Limits on short-range order in an alloy on the checkerboard lattice

The infinite checkerboard lattice consists of the integer points (x, y) with x + y odd, with metric R² = x² + y². Only symmetries that also keep the grid of points with x and y both even count. A fraction θ of the sites hold solute atoms (n = 1), and the rest host atoms (n = 0). Each symmetry class of pairs has a mean P = ⟨nᵢnⱼ⟩ and a Warren–Cowley parameter α = (P − θ²)/(θ − θ²).

class | R² | example | pairs per site
1 | 2 | (1,0) to (0,1) | 2
2 | 4 | (−1,0) to (1,0) | 1
2′ | 4 | (0,1) to (2,1) | 1
5 | 16 | (−3,0) to (1,0) | 1

Bound α₅ from both sides, over all arrangements with (θ, α₁, α₂, α₂′) = (1/3, 0.25, 0.5, −0.15), (2/5, −0.15, −0.2, 0.1), (2/5, −0.2, −0.3, 0.15), (1/2, −0.75, 0.5, 0.75), (1/3, 0.5, 0, 0.3), (1/4, −0.3, −0.3, 0.5) or (1/2, −0.6, 0.4, 0.8).

An inequality that holds in every state of a small cluster can be averaged over all the cluster's symmetry images. That makes it a linear constraint on the moments (θ, P₁, P₂, P₂′, P₅) in any configuration, periodic or not. Below, a, b, c, … are the values on a cluster's sites, in order, and brackets give the classes of their pairs. Coexisting domains of periodic structures attain any weighted mean of their moments.

For (1/3, 0.25, 0.5, −0.15), P = (1 + 2α)/9.
Trivially P₁ ≥ 0, so α₁ ≥ −1/2. Let I be solute atoms only where y ≡ 1, 3 mod 6 (6-site cell), with moments (1/3, 0, 1/6, 1/3, 1/6). Pure I attains it.
On the pair a (1,0), b (0,1) [in class 1], L₁ = ⟨b(1−a)⟩ = θ − P₁ ≥ 0.
P₁ = θ − L₁ ≤ 1/3, so α₁ ≤ 1. Let II be the pure host, with moments (0, 0, 0, 0, 0). Let III be the pure solute, with moments (1, 1, 1, 1, 1). The mixture (2/3) II + (1/3) III attains it.

Now fix α₁ = 0.25, so that P₁ = 1/6.
Trivially P₂ ≥ 0, so α₂ ≥ −1/2. Let IV be solute atoms only where x − y ≡ 1 mod 4 (4-site √2×√2 cell), with moments (1/2, 1/4, 0, 0, 1/2). The mixture (1/3) II + (2/3) IV attains it.
On (−1,0), (1,0) [in class 2], L₂ = ⟨b(1−a)⟩ = θ − P₂ ≥ 0.
P₂ = θ − L₂ ≤ 1/3, so α₂ ≤ 1. Let V be solute atoms only where x ≡ 0 mod 2 (2-site cell), with moments (1/2, 0, 1/2, 1/2, 1/2). The mixture (1/2) II + (1/3) V + (1/6) III attains it.

Now fix α₂ = 0.5, so that P₁ = 1/6 and P₂ = 2/9.
Trivially P₂′ ≥ 0, so α₂′ ≥ −1/2. Let VI be solute atoms only at (3,−2), (5,−2), (0,−1), (4,−1), (−1,0), (1,0), (0,1), (4,1), (3,2), (5,2), (−2,3), (2,3), (−1,4), (1,4), (−2,5), (2,5), with periods (8,0), (0,8) (32-site 4×4 cell), with moments (1/2, 1/4, 1/4, 0, 0). Let VII be solute atoms only at (1,0), (3,0), (0,1), (0,3), with periods (4,0), (0,4) (8-site 2×2 cell), with moments (1/2, 1/4, 1/2, 0, 1/2). The mixture (1/3) II + (4/9) VI + (2/9) VII attains it.
On (0,1), (2,1) [in class 2′], L₃ = ⟨b(1−a)⟩ = θ − P₂′ ≥ 0.
P₂′ = θ − L₃ ≤ 1/3, so α₂′ ≤ 1. Let VIII be solute atoms only at (1,0), (0,1), (2,1), (1,2), with periods (4,0), (0,4) (8-site 2×2 cell), with moments (1/2, 1/4, 0, 1/2, 1/2). The mixture (4/9) II + (2/9) V + (2/9) VIII + (1/9) III attains it.

Now fix α₂′ = −0.15, so that P₁ = 1/6, P₂ = 2/9 and P₂′ = 7/90.
On the straight row a (−1,0), b (1,0), c (3,0) [ab, bc in class 2; ac in 5], the integer N = a−b+c has ⟨N⟩ = θ and ⟨N²⟩ = 3θ − 4P₂ + 2P₅, so N(N−1) ≥ 0 gives L₄ = θ − 2P₂ + P₅ ≥ 0.
P₅ = 2P₂ + L₄ − θ ≥ 1/9, so α₅ ≥ 0. Let IX be solute atoms only at (1,−4), (−2,−1), (0,−1), (2,−1), (5,0), (−2,1), (0,1), (2,1), (5,2), (−1,4), (1,4), (1,6), with periods (6,6), (6,−6) (36-site 3√2×3√2 cell), with moments (1/3, 0, 1/6, 2/9, 0). The mixture (1/3) II + (7/50) IX + (79/225) VI + (29/225) VII + (7/150) III attains it.
On (−3,0), (1,0) [in class 5], L₅ = ⟨b(1−a)⟩ = θ − P₅ ≥ 0.
P₅ = θ − L₅ ≤ 1/3, so α₅ ≤ 1. The mixture (67/180) II + (7/90) V + (2/9) IV + (13/45) VII + (7/180) III attains it. These bounds on α₅ span 67% of a lone pair's range, −1/2 to 1.

For (2/5, −0.15, −0.2, 0.1), P = (4 + 6α)/25, so P₁ = 31/250, P₂ = 14/125 and P₂′ = 23/125.
Trivially P₅ ≥ 0, so α₅ ≥ −2/3. Let X be solute atoms only where 2x + y ≡ 0, 5 mod 6 (6-site cell), with moments (1/3, 1/12, 0, 0, 0). Let XI be solute atoms only at (1,0), (0,1), (2,1), (4,1), (1,2), (1,4), with periods (6,0), (0,6) (18-site 3×3 cell), with moments (1/3, 1/9, 0, 1/3, 0). Let XII be solute atoms only where x − y ≡ 0 mod 3 (6-site cell), with moments (1/3, 1/6, 0, 0, 0). Let XIII be solute atoms only where 3x + y ≡ 1, 3 mod 8 (8-site cell), with moments (1/2, 1/8, 1/4, 1/4, 0). The mixture (9/125) IX + (4/125) X + (51/250) XI + (73/250) XII + (2/5) XIII attains it.
P₅ = θ − L₅ ≤ 2/5, so α₅ ≤ 1. Let XIV be solute atoms only at (1,0), with periods (2,2), (2,−2) (4-site √2×√2 cell), with moments (1/4, 0, 0, 0, 1/4). The mixture (3/25) II + (4/25) XIV + (28/125) V + (44/125) IV + (18/125) VIII attains it. These bounds on α₅ span 100% of a lone pair's range, −2/3 to 1.

For (2/5, −0.2, −0.3, 0.15), P = (4 + 6α)/25, so P₁ = 14/125, P₂ = 11/125 and P₂′ = 49/250.
On the sites of L₄, (a+b+c−1)(a+b+c−2) ≥ 0 gives L₆ = 1 − 3θ + 2P₂ + P₅ ≥ 0.
P₅ = 3θ + L₆ − 1 − 2P₂ ≥ 3/125, so α₅ ≥ −17/30. Let XV be solute atoms only where 3x + 2y ≡ 0, 1, 5, 6, 9 mod 12 (12-site cell), with moments (5/12, 1/6, 0, 5/12, 1/4). The mixture (87/250) X + (27/125) XI + (9/125) XV + (44/125) XIII + (3/250) VIII attains it.
P₅ = θ − L₅ ≤ 2/5, so α₅ ≤ 1. The mixture (3/125) II + (44/125) XIV + (22/125) V + (29/125) IV + (27/125) VIII attains it. These bounds on α₅ span 94% of a lone pair's range, −2/3 to 1.

For (1/2, −0.75, 0.5, 0.75), P = (1 + α)/4, so P₁ = 1/16, P₂ = 3/8 and P₂′ = 7/16.
On a (0,−1), b (−1,0), c (1,0), d (3,0), e (0,1), f (2,1), add these lines, whose means follow the arrows:
  −2(a + b + c + d) → −8θ
  2df + ab + ac + be + ce → 6P₁
  ae + bc + cd → 3P₂
  −2ef → −2P₂′
  bd → P₅
  ad − de → 0, in a further class 4, with R² = 10
Over 2⁶ states the least sum is −3, so L₇ = 3 − 8θ + 6P₁ + 3P₂ − 2P₂′ + P₅ ≥ 0.
P₅ = 8θ + 2P₂′ + L₇ − 3 − 6P₁ − 3P₂ ≥ 3/8, so α₅ ≥ 1/2. The mixture (5/8) V + (1/4) XIII + (1/8) VIII attains it.
P₅ = θ − L₅ ≤ 1/2, so α₅ ≤ 1. The mixture (3/4) V + (1/8) IV + (1/8) VIII attains it. These bounds on α₅ span 25% of a lone pair's range, −1 to 1. They rule out α₅ = 0.

For (1/3, 0.5, 0, 0.3), P = (1 + 2α)/9, so P₁ = 2/9, P₂ = 1/9 and P₂′ = 8/45.
On (1,0), (−2,1), (0,1) [ac in 1; bc in 2′; ab in 4], (a+b−c)(a+b−c−1) ≥ 0 gives θ − P₁ − P₂′ + P₄ ≥ 0. On a (0,−1), b (−1,0), c (1,0), d (3,0), e (0,1) [ab, ac, be, ce in 1; ae, bc, cd in 2; ad, de in 4; bd in 5], N = b+c+d−a−e has ⟨N⟩ = θ and ⟨N²⟩ = 5θ − 8P₁ + 6P₂ + 2P₅ − 4P₄, so N(N−1) ≥ 0 gives 2θ − 4P₁ + 3P₂ + P₅ − 2P₄ ≥ 0. Adding these two with weights 2 and 1 cancels P₄ and leaves L₈ = 4θ − 6P₁ + 3P₂ − 2P₂′ + P₅ ≥ 0.
P₅ = 6P₁ + 2P₂′ + L₈ − 4θ − 3P₂ ≥ 1/45, so α₅ ≥ −2/5. Let XVI be solute atoms only at (1,0), (0,1), (2,1), (1,2), with periods (4,4), (4,−4) (16-site 2√2×2√2 cell), with moments (1/4, 1/8, 0, 1/8, 0). Let XVII be solute atoms only where x − y ≡ 1, 3 mod 8 (8-site cell), with moments (1/2, 3/8, 1/4, 1/4, 0). The mixture (7/45) II + (16/45) XVI + (2/45) VIII + (4/9) XVII attains it.
P₅ = θ − L₅ ≤ 1/3, so α₅ ≤ 1. The mixture (4/9) II + (14/45) IV + (2/15) VIII + (1/9) III attains it. These bounds on α₅ span 93% of a lone pair's range, −1/2 to 1.

For (1/4, −0.3, −0.3, 0.5), P = (1 + 3α)/16, so P₁ = 1/160, P₂ = 1/160 and P₂′ = 5/32.
On the sites of L₇, add:
  e − (a + b + c + d) → −3θ
  2df + ab + ac + be + ce → 6P₁
  ae + bc + cd → 3P₂
  −2ef → −2P₂′
  bd → P₅
  ad − de → 0, in class 4
Over 2⁶ states the least sum is −1, so L₉ = 1 − 3θ + 6P₁ + 3P₂ − 2P₂′ + P₅ ≥ 0.
P₅ = 3θ + 2P₂′ + L₉ − 1 − 6P₁ − 3P₂ ≥ 1/160, so α₅ ≥ −3/10. Let XVIII be solute atoms only at (3,0), (0,1), (3,2), (3,4), with periods (6,0), (0,6) (18-site 3×3 cell), with moments (2/9, 0, 0, 1/6, 0). Let XIX be solute atoms only at (3,0), (−2,1), (0,1), (3,2), with periods (4,4), (4,−4) (16-site 2√2×2√2 cell), with moments (1/4, 0, 0, 1/8, 0). Let XX be solute atoms only where y ≡ 1 mod 4 (4-site cell), with moments (1/4, 0, 0, 1/4, 1/4). Let XXI be solute atoms only where 4x + 3y ≡ 0, 3, 5, 11, 13, 19, 21 mod 24 (24-site cell), with moments (7/24, 0, 1/8, 1/4, 0). The mixture (39/160) XVIII + (5/8) XIX + (1/40) XX + (1/20) XXI + (9/160) XI attains it.
P₅ = θ − L₅ ≤ 1/4, so α₅ ≤ 1. The mixture (3/80) II + (13/40) XIV + (3/5) XX + (1/80) V + (1/40) IV attains it. These bounds on α₅ span 98% of a lone pair's range, −1/3 to 1.

For (1/2, −0.6, 0.4, 0.8), P = (1 + α)/4, so P₁ = 1/10, P₂ = 7/20 and P₂′ = 9/20.
On a (−2,−1), b (0,−1), c (2,−1), d (−3,0), e (−1,0), f (1,0), g (3,0), k (−2,1), l (0,1), m (2,1), o (−3,2), p (−1,2), r (1,2), s (3,2), t (−2,3), u (0,3), v (2,3), add:
  −4(a + b + c + d + g + k + l + m + o + s + t + u + v) − 6(e + f + p + r) → −76θ
  4(ad + be + bf + cg + ot + pu + ru + sv) + 2(ae + cf + dk + el + fl + gm + ko + lp + lr + ms + pt + rv) + ek + fm + kp + mr → 60P₁
  3(ef + pr) + 2(ak + bl + cm + de + fg + kt + lu + mv + op + rs) → 26P₂
  −2(ab + bc + do + gs + kl + lm + tu + uv) − 4(ep + fr) → −24P₂′
  2(at + bu + cv + df + eg + or + ps) → 14P₅
Over 2¹⁷ states the least sum is −30, so L₁₀ = 15 − 38θ + 30P₁ + 13P₂ − 12P₂′ + 7P₅ ≥ 0.
P₅ = (38θ + 12P₂′ + L₁₀ − 15 − 30P₁ − 13P₂)/7 ≥ 37/140, so α₅ ≥ 2/35. Let XXII be solute atoms only where 4x + 3y ≡ 0, 1, 3, 6, 9, 11, 12, 14, 17, 18, 19 mod 24 (24-site cell), with moments (11/24, 1/6, 1/6, 5/12, 1/24). Let XXIII be host atoms only where 4x + 3y ≡ 0, 1, 3, 6, 9, 11, 12, 17, 18, 19, 22 mod 24 (24-site cell), with moments (13/24, 1/4, 1/4, 1/2, 1/8). The mixture (1/5) XXII + (7/15) V + (2/15) XIII + (1/5) XXIII only reaches 1/15.
P₅ = θ − L₅ ≤ 1/2, so α₅ ≤ 1. The mixture (1/40) II + (13/20) V + (1/10) IV + (1/5) VIII + (1/40) III attains it. These bounds on α₅ span 47% of a lone pair's range, −1 to 1. They rule out α₅ = 0.

The searches whose results were kept took 2 s.